Cutting a C₁₄H₁₄ hydrocarbon with one hexagon into fragments: lower bounds in the Hubbard model

The molecule is C₁₄H₁₄, with the SMILES C=CC=C(C=C)c1ccc(C=C)cc1. Its 14 carbons, numbered in that order, have one π orbital each, and the 14 bonds are 1–2–3–4–5–6, 7–8–9–10–11–12, 13–14, 4–7, 7–14 and 10–13. The Hamiltonian is H = −t Σ hᵢⱼ + U Σ nᵢ↑nᵢ↓, where hᵢⱼ = Σσ (c†ᵢσ cⱼσ + h.c.) hops along a bond. Here t = 1 and U = 6, so energies are in units of t.

We bound E₀, the lowest energy of this finite lattice model with 14 π electrons, using interacting pieces of at most six atoms.

Bounds are rounded outwards (lower ones down, upper ones up, after a tiny safety margin that can shift even round values). Gaps and percentages come from the printed numbers.

From above, the best determinant found, which breaks spin symmetry with |n↑ − n↓| up to 0.94, gives −4.514 and a matrix-product state of bond dimension 200 gives E₀ ≤ −5.956, with a hopping energy of −11.0. For a lower bound, put xᵢ = nᵢ − 1 and qᵢ = xᵢ²/2. Since Σxᵢ = 0, the on-site terms equal 6Σqᵢ. If H is cut into pieces, E₀ is at least the sum of their lowest eigenvalues, each taken over all electron numbers N and spins S (Anderson's bound).

Start with the bonds. Each term is shared equally among those of the 14 pieces that contain it. Like pieces share a row.

piece | how many | N, S | energy ≥
−h₁₂ + 6q₁ + 3q₂ | 3 | 2, 0 | −0.76040
−h₂₃ + 3(q₂ + q₃) | 3 | 2, 0 | −1.00001
−h₃₄ + 3q₃ + 2q₄ | 7 | 2, 0 | −1.10850
−h₄₇ + 2(q₄ + q₇) | 1 | 2, 0 | −1.23607

So E₀ ≥ −3×0.76040 − 3×1.00001 − 7×1.10850 − 1.23607 = −14.27680. The pieces' ground states disagree: ⟨q₅⟩ is 0.063 in {5, 6} but 0.117 in {4, 5} (the symmetry-averaged trial state has 0.059). Moving a little of a term to the piece where it contributes the higher energy raises the sum.

The next table tunes the shares, then adds a free-electron piece that spans the whole graph (its minimum is −Σ|one-electron levels|), and then lets overlapping pieces trade terms Sᵢ·Sⱼ, xᵢxⱼ and longer hops that cancel in the sum. A piece that lies inside a larger one is dropped. A linking piece is a bond that those rings miss, with its neighbours if that makes at most six.

pieces | how many | atoms in each | equal | tuned | free piece | trades | gap/hopping energy | seconds
bonds | 14 | 2 | −14.277 | −14.001 | −12.309 | −12.309 | 58% | 1.4
stars (an atom and its neighbours) | 11 | 3–4 | −8.467 | −7.031 | −7.031 | −6.944 | 9.0% | 2.4
connected triples | 17 | 3 | −9.280 | −7.846 | −7.846 | −7.767 | 16% | 3.2
hexagons with linking pieces | 6 | 4–6 | −7.914 | −6.500 | −6.500 | −6.380 | 3.9% | 13
connected sets of four | 24 | 4 | −9.135 | −6.821 | −6.821 | −6.646 | 6.3% | 7.8
bonds with all their neighbours | 11 | 4–6 | −8.369 | −6.591 | −6.591 | −6.461 | 4.6% | 14

For the hexagons with linking pieces, the three steps remove 72%, 0% and 6% of the equal shares' gap.

Here is a whole certificate on the hexagons with linking pieces, with the shares from the column “tuned” rounded. One piece is left with no terms. A piece's slack is its mean in the trial state less its bound.

piece | copies | N, S | energy ≥ | slack
−(h₁₂ + h₂₃) − 0.4h₃₄ + 6(q₁ + q₂) + 4.9q₃ − 0.25q₄ | 1 | 4, 0 | −1.154 | 0.048
−0.3h₃₄ − 0.8h₄₅ − 0.25h₄₇ − h₅₆ + 0.55q₃ + 2.85q₄ + 6.05q₅ + 6q₆ − 0.05q₇ | 1 | 5, 1/2 | −1.100 | 0.060
−0.3h₃₄ − 0.2h₄₅ − 0.75h₄₇ − 0.45(h₇₈ + h₇,₁₄) + 0.55q₃ + 3.4q₄ − 0.05q₅ + 5.25q₇ + 0.4(q₈ + q₁₄) | 1 | 6, 0 | −0.926 | 0.182
−0.55(h₇₈ + h₇,₁₄) − (h₈₉ + h₁₃,₁₄) − 0.65(h₉,₁₀ + h₁₀,₁₃) + 0.8q₇ + 5.6(q₈ + q₁₄) + 5.8(q₉ + q₁₃) + 1.55q₁₀ | 1 | 6, 0 | −2.085 | 0.166
−0.35(h₉,₁₀ + h₁₀,₁₃) − (h₁₀,₁₁ + h₁₁,₁₂) + 0.2(q₉ + q₁₃) + 4.45q₁₀ + 6(q₁₁ + q₁₂) | 1 | 5, 1/2 | −1.240 | 0.091

So E₀ ≥ −1.154 − 1.100 − 0.926 − 2.085 − 1.240 = −6.505. The slacks add up to 0.547, which is this certificate's gap up to rounding, and 33% of that lies in the piece on {3, 4, 5, 7, 8, 14}. The best entry in the table of all the cuts gives −6.380 ≤ E₀ ≤ −5.956.